Quantum bond vibrations in a C₁₇H₁₃⁺ skeleton with one five-membered ring, one six-membered ring and one seven-membered ring

In a Su–Schrieffer–Heeger model without Coulomb terms, 16 π electrons in all, each of spin ½, move on 17 carbon atoms, bonded along 1–2–3–4–5–6–7–8–9–10–11–12–13–14–4, 2–17–16–15–3, 5–10. The one-electron matrix h has −t on each of the 19 bonds, and each t is the coordinate of its own untruncated oscillator, with the potential (t − 1)²/κ and the quantum ω. In units of an unstrained bond's hopping, κ = 0.6 and ω = 0.2. Enclose the ground energy E, counted from the free oscillators' zero-point energy.

Bounds are rounded outwards (lower ones down, upper ones up), and both terms of a bond's energy are rounded so as to lower it. The tables' gaps come from the printed numbers.

At t = 1, det(x + h) = (x − 1)(x¹⁶ + x¹⁵ − 18x¹⁴ − 18x¹³ + 127x¹² + 125x¹¹ − 450x¹⁰ − 428x⁹ + 852x⁸ + 768x⁷ − 840x⁶ − 706x⁵ + 377x⁴ + 299x³ − 46x² − 44x − 4). The occupied Hückel levels are −2.428, −2.133, −1.692, −1.476, −1.164, −1.000, −0.885, −0.562, which before rounding give −22.682. A Lewis structure that doubles 2–17, 3–4, 5–10, 6–7, 8–9, 11–12, 13–14, 15–16, at t = 1.6, gives E ≤ −8·2.6 = −20.8.

At any geometry the electrons' energy is at least −tr|X| − μ, with X = h − μ, and tr|X| ≤ tr(A + XA⁻¹X)/2 for every matrix A > 0. That is quadratic in the t's, so H lies above a set of softened harmonic oscillators. For μ = 0 and a diagonal A, each atom adds −A/2. A bond gains −ct², with c the mean of 1/A on its two atoms, and its ground energy is −c/(1 − κc) + (ω/2)(√(1 − κc) − 1).
A = 2.1, as in McClelland's bound, gives E ≥ −17·1.05 − 19(0.6667 + 0.0155) = −30.8118. Better, take A = 1.5 on the one atom with one bond, 2 on the eleven atoms with two bonds and 2.4 on the five atoms with three bonds:
one bond of type 1–3: c = 13/24, 1 − κc = 27/40, energy −0.8025 − 0.0179
eight bonds of type 2–2: c = 1/2, 1 − κc = 7/10, energy −0.7143 − 0.0164
six bonds of type 2–3: c = 11/24, 1 − κc = 29/40, energy −0.6322 − 0.0149
four bonds of type 3–3: c = 5/12, 1 − κc = 3/4, energy −0.5556 − 0.0134
So E ≥ −(1·1.5 + 11·2 + 5·2.4)/2 − 1·0.8204 − 8·0.7307 − 6·0.6471 − 4·0.569 = −30.5746.

From above, relaxing the bonds to t = 1 + κp, with p the bond order, moves the levels to −3.23, −2.88, −2.35, −2.01, −1.57, −1.41, −1.26, −0.85, at an elastic cost of 4.239. From the unrounded levels, that determinant gives E ≤ −26.887, and mixing in states with one phonon and one electron–hole pair gives E ≤ −26.994 (30 ms). The unrounded levels' HOMO–LUMO gap goes from 0.674 to 1.038. The tables give upper minus lower bound relative to the upper bound's gain over Hückel, here 4.312. The choice A = |X|, with μ at the Fermi level, makes the inequality exact at one geometry. At the relaxed one its diagonal is 1.33, 2.17, 2.01, 2.05, 2.09, 1.81, 1.85, 1.85, 1.80, 2.13, 1.75, 1.83, 1.80, 1.78, 1.71, 1.82, 1.69. The first two rows are worked above, and each later bound is a separate certificate with a full matrix A.
A | E ≥ | gap
a number | −30.8118 | 89%
by number of bonds | −30.5746 | 83%
|X| with every t ≈ 1.36 | −27.525 | 12%
|X| at the relaxed geometry | −27.375 | 8.8%
optimized (0.4 s) | −27.358 | 8.4%

At the relaxed geometry the comparison potential touches the true one and is convex, so for classical nuclei that geometry is the global minimum (to 10⁻⁶ in energy). The optimized A leaves frequencies of 0.61 to 0.86 times ω. Against the determinant it loses 0.471, 3.0% of that in the potential's minimum and 97.0% in zero-point energy, while the phonon admixture gains 0.107. Uncertified:
bonds | Hückel p | relaxed t | mean t in the lower bound
1–2 | 0.76 | 1.50 | 1.48
2–3 | 0.40 | 1.21 | 1.21
2–17 | 0.47 | 1.25 | 1.25
3–4 | 0.48 | 1.27 | 1.28
3–15 | 0.66 | 1.43 | 1.41
4–5 | 0.48 | 1.29 | 1.28
4–14 | 0.58 | 1.35 | 1.34
5–6 | 0.58 | 1.34 | 1.34
5–10 | 0.51 | 1.31 | 1.31
6–7, 11–12 | 0.70 | 1.43 | 1.42
7–8 | 0.61 | 1.35 | 1.35
8–9 | 0.71 | 1.44 | 1.43
9–10 | 0.57 | 1.34 | 1.33
10–11 | 0.53 | 1.31 | 1.31
12–13 | 0.60 | 1.35 | 1.34
13–14 | 0.68 | 1.41 | 1.41
15–16 | 0.57 | 1.30 | 1.32
16–17 | 0.74 | 1.48 | 1.45

one change | range of relaxed t | E ≥, relaxed A | E ≥, optimized A | E ≤ | gap
ω = 0.03 | as above | −26.961 | −26.960 | −26.904 | 1.3%
ω = 0.3 | as above | −27.618 | −27.583 | −27.040 | 12%
ω = 0.5 | as above | −28.106 | −28.017 | −27.122 | 20%
ω = 1 | as above | −29.323 | −29.033 | −27.282 | 38%
κ = 0.1 | 1.04 to 1.08 | −23.474 | −23.473 | −23.401 | 10%
κ = 0.2 | 1.08 to 1.16 | −24.261 | −24.258 | −24.120 | 9.6%
κ = 0.3 | 1.11 to 1.24 | −25.044 | −25.038 | −24.839 | 9.2%
κ = 1.2 | 1.36 to 2.06 | −32.007 | −31.958 | −31.328 | 7.3%
κ = 1.5 | 1.42 to 2.35 | unstable | −34.257 | −33.514 | 6.9%